Positive operators on three qubits: is (A + B)² ≥ A²?

X, Y, Z are Pauli matrices, and a string is a product of them. Show that A and B are nonnegative, and decide whether (A + B)² ≥ A², as it would be for numbers.
  (a) A = 6 − 4Y₁Y₂ − 3X₁Z₃ + Y₂Y₃; B = 8 − 4X₁X₃ − 4Z₁Z₃
  (b) A = 8 − 4Y₁Y₂ + 4X₁Z₃ + 2Y₂Y₃; B = 4 + X₁X₃ + 2Z₁Z₃
  (c) A = 6 + 3Y₁Y₂ + 4X₁Z₃ − Y₂Y₃; B = 6 + 3X₁X₃ + 3Z₁Z₃
  (d) A = 7 − 4Y₁Y₂ + X₁Z₃ − 2Y₂Y₃; B = 7 + 3X₁X₃ − 3Z₁Z₃

Bounds are rounded outwards (lower ones down, upper ones up).

(a) A sum Σ aP of mutually anticommuting strings squares to Σ a², so it is at least −√(Σ a²). Splitting the terms into such groups,
  −4Y₁Y₂ − 3X₁Z₃ ≥ −√(16 + 9) = −5
  Y₂Y₃ ≥ −1
and A ≥ 0. Likewise
  −4X₁X₃ − 4Z₁Z₃ ≥ −8 (term by term)
and B ≥ 0. If A and B commuted, that would settle it. But AB − BA = −40iZ₁Y₂X₃ + 40iX₁Y₂Z₃ + 24iY₃ − 24iY₁.

Anticommuting pairs drop out of the symmetric product: AB + BA = 96 − 64Y₁Y₂ − 48X₁Z₃ + 16Y₂Y₃ − 48X₁X₃ − 48Z₁Z₃, and B² = 96 − 32Y₁Y₃ − 64X₁X₃ − 64Z₁Z₃. The question is whether M = (A + B)² − A² = AB + BA + B² = 192 + 16H is nonnegative, where H = −4Y₁Y₂ − 3X₁Z₃ + Y₂Y₃ − 7X₁X₃ − 7Z₁Z₃ − 2Y₁Y₃.

Take the state (unnormalized, with Z = 1 on ↑):
  4|↑↑↑⟩ − 2|↑↓↑⟩ + |↑↓↓⟩ + 4|↓↑↓⟩ − |↓↓↑⟩ − 2|↓↓↓⟩ on sites 1, 2 and 3, with ⟨X₁X₃⟩ = ⟨Z₁Z₃⟩ = 19/21, ⟨X₁Z₃⟩ = 4/21, ⟨Y₁Y₂⟩ = 8/21, ⟨Y₁Y₃⟩ = −1, ⟨Y₂Y₃⟩ = −8/21
This gives ⟨H⟩ = −4·(8/21) − 3·(4/21) − 8/21 − 7·(19/21) − 7·(19/21) − 2·(−1) = −92/7 ≤ −13.1428. Then ⟨M⟩ = 192 + 16·(−92/7) = −128/7 ≤ −18.2857, so the inequality is false. M's least eigenvalue (uncertified) is about −18.652.

(b) Grouping the terms,
  −4Y₁Y₂ + 4X₁Z₃ ≥ −√(16 + 16) = −4√2
  2Y₂Y₃ ≥ −2
and A ≥ 6 − 4√2 ≥ 0.34. Likewise
  X₁X₃ + 2Z₁Z₃ ≥ −3 (term by term)
and B ≥ 1. But AB − BA = 16iZ₁Y₂X₃ − 20iX₁Y₂Z₃ + 8iY₃ − 16iY₁.

Now AB + BA = 64 − 32Y₁Y₂ + 32X₁Z₃ + 16Y₂Y₃ + 16X₁X₃ + 32Z₁Z₃, and B² = 21 − 4Y₁Y₃ + 8X₁X₃ + 16Z₁Z₃. The question is whether M = AB + BA + B² = 85 + 4H is nonnegative, where H = −8Y₁Y₂ + 8X₁Z₃ + 4Y₂Y₃ + 6X₁X₃ + 12Z₁Z₃ − Y₁Y₃.

Take the state:
  |↑↑↑⟩ − |↑↑↓⟩ + |↑↓↑⟩ + 4|↑↓↓⟩ + |↓↑↑⟩ + |↓↑↓⟩ − 4|↓↓↑⟩ + |↓↓↓⟩ on sites 1, 2 and 3, with ⟨X₁X₃⟩ = ⟨Z₁Z₃⟩ = −15/19, ⟨X₁Z₃⟩ = −6/19, ⟨Y₁Y₂⟩ = 10/19, ⟨Y₁Y₃⟩ = −1, ⟨Y₂Y₃⟩ = −10/19
This gives ⟨H⟩ = −8·(10/19) + 8·(−6/19) + 4·(−10/19) + 6·(−15/19) + 12·(−15/19) + 1 = −419/19 ≤ −22.0526. Then ⟨M⟩ = 85 + 4·(−419/19) = −61/19 ≤ −3.2105, so the inequality is false. M's least eigenvalue is about −3.261.

(c) Grouping the terms,
  3Y₁Y₂ + 4X₁Z₃ ≥ −√(9 + 16) = −5
  −Y₂Y₃ ≥ −1
and A ≥ 0. Likewise
  3X₁X₃ + 3Z₁Z₃ ≥ −6 (term by term)
and B ≥ 0. But AB − BA = −24iZ₁Y₂X₃ + 24iX₁Y₂Z₃ + 24iY₃ − 24iY₁.

Now AB + BA = 72 + 36Y₁Y₂ + 48X₁Z₃ − 12Y₂Y₃ + 36X₁X₃ + 36Z₁Z₃, and B² = 54 − 18Y₁Y₃ + 36X₁X₃ + 36Z₁Z₃. The question is whether M = AB + BA + B² = 126 + 6H is nonnegative, where H = 6Y₁Y₂ + 8X₁Z₃ − 2Y₂Y₃ + 12X₁X₃ + 12Z₁Z₃ − 3Y₁Y₃.

Take the state:
  3|↑↑↓⟩ + |↑↓↑⟩ + 3|↑↓↓⟩ − 3|↓↑↑⟩ − 3|↓↓↑⟩ + |↓↓↓⟩ on sites 1, 2 and 3, with ⟨X₁X₃⟩ = ⟨Z₁Z₃⟩ = −17/19, ⟨X₁Z₃⟩ = ⟨Y₁Y₂⟩ = −6/19, ⟨Y₁Y₃⟩ = −1, ⟨Y₂Y₃⟩ = 6/19
This gives ⟨H⟩ = 6·(−6/19) + 8·(−6/19) − 2·(6/19) + 12·(−17/19) + 12·(−17/19) − 3·(−1) = −447/19 ≤ −23.5263. Then ⟨M⟩ = 126 + 6·(−447/19) = −288/19 ≤ −15.1578, so the inequality is false. M's least eigenvalue is about −15.198.

(d) Grouping the terms,
  −4Y₁Y₂ + X₁Z₃ ≥ −√(16 + 1) = −√17
  −2Y₂Y₃ ≥ −2
and A ≥ 5 − √17 ≥ 0.87. Likewise
  3X₁X₃ − 3Z₁Z₃ ≥ −6 (term by term)
and B ≥ 1. But AB − BA = 36iZ₁Y₂X₃ + 36iX₁Y₂Z₃ + 6iY₃ + 6iY₁.

Now AB + BA = 98 − 56Y₁Y₂ + 14X₁Z₃ − 28Y₂Y₃ + 42X₁X₃ − 42Z₁Z₃, and B² = 67 + 18Y₁Y₃ + 42X₁X₃ − 42Z₁Z₃. The question is whether M = AB + BA + B² = 165 + 2H is nonnegative, where H = −28Y₁Y₂ + 7X₁Z₃ − 14Y₂Y₃ + 42X₁X₃ − 42Z₁Z₃ + 9Y₁Y₃.

Take the state:
  4|↑↑↑⟩ + |↑↓↑⟩ − |↑↓↓⟩ − 4|↓↑↓⟩ − |↓↓↑⟩ − |↓↓↓⟩ on sites 1, 2 and 3, with ⟨X₁X₃⟩ = −8/9, ⟨X₁Z₃⟩ = −1/9, ⟨Y₁Y₂⟩ = ⟨Y₂Y₃⟩ = 4/9, ⟨Y₁Y₃⟩ = 1, ⟨Z₁Z₃⟩ = 8/9
This gives ⟨H⟩ = −28·(4/9) + 7·(−1/9) − 14·(4/9) + 42·(−8/9) − 42·(8/9) + 9 = −766/9 ≤ −85.1111. Then ⟨M⟩ = 165 + 2·(−766/9) = −47/9 ≤ −5.2222, so the inequality is false. M's least eigenvalue is about −5.351.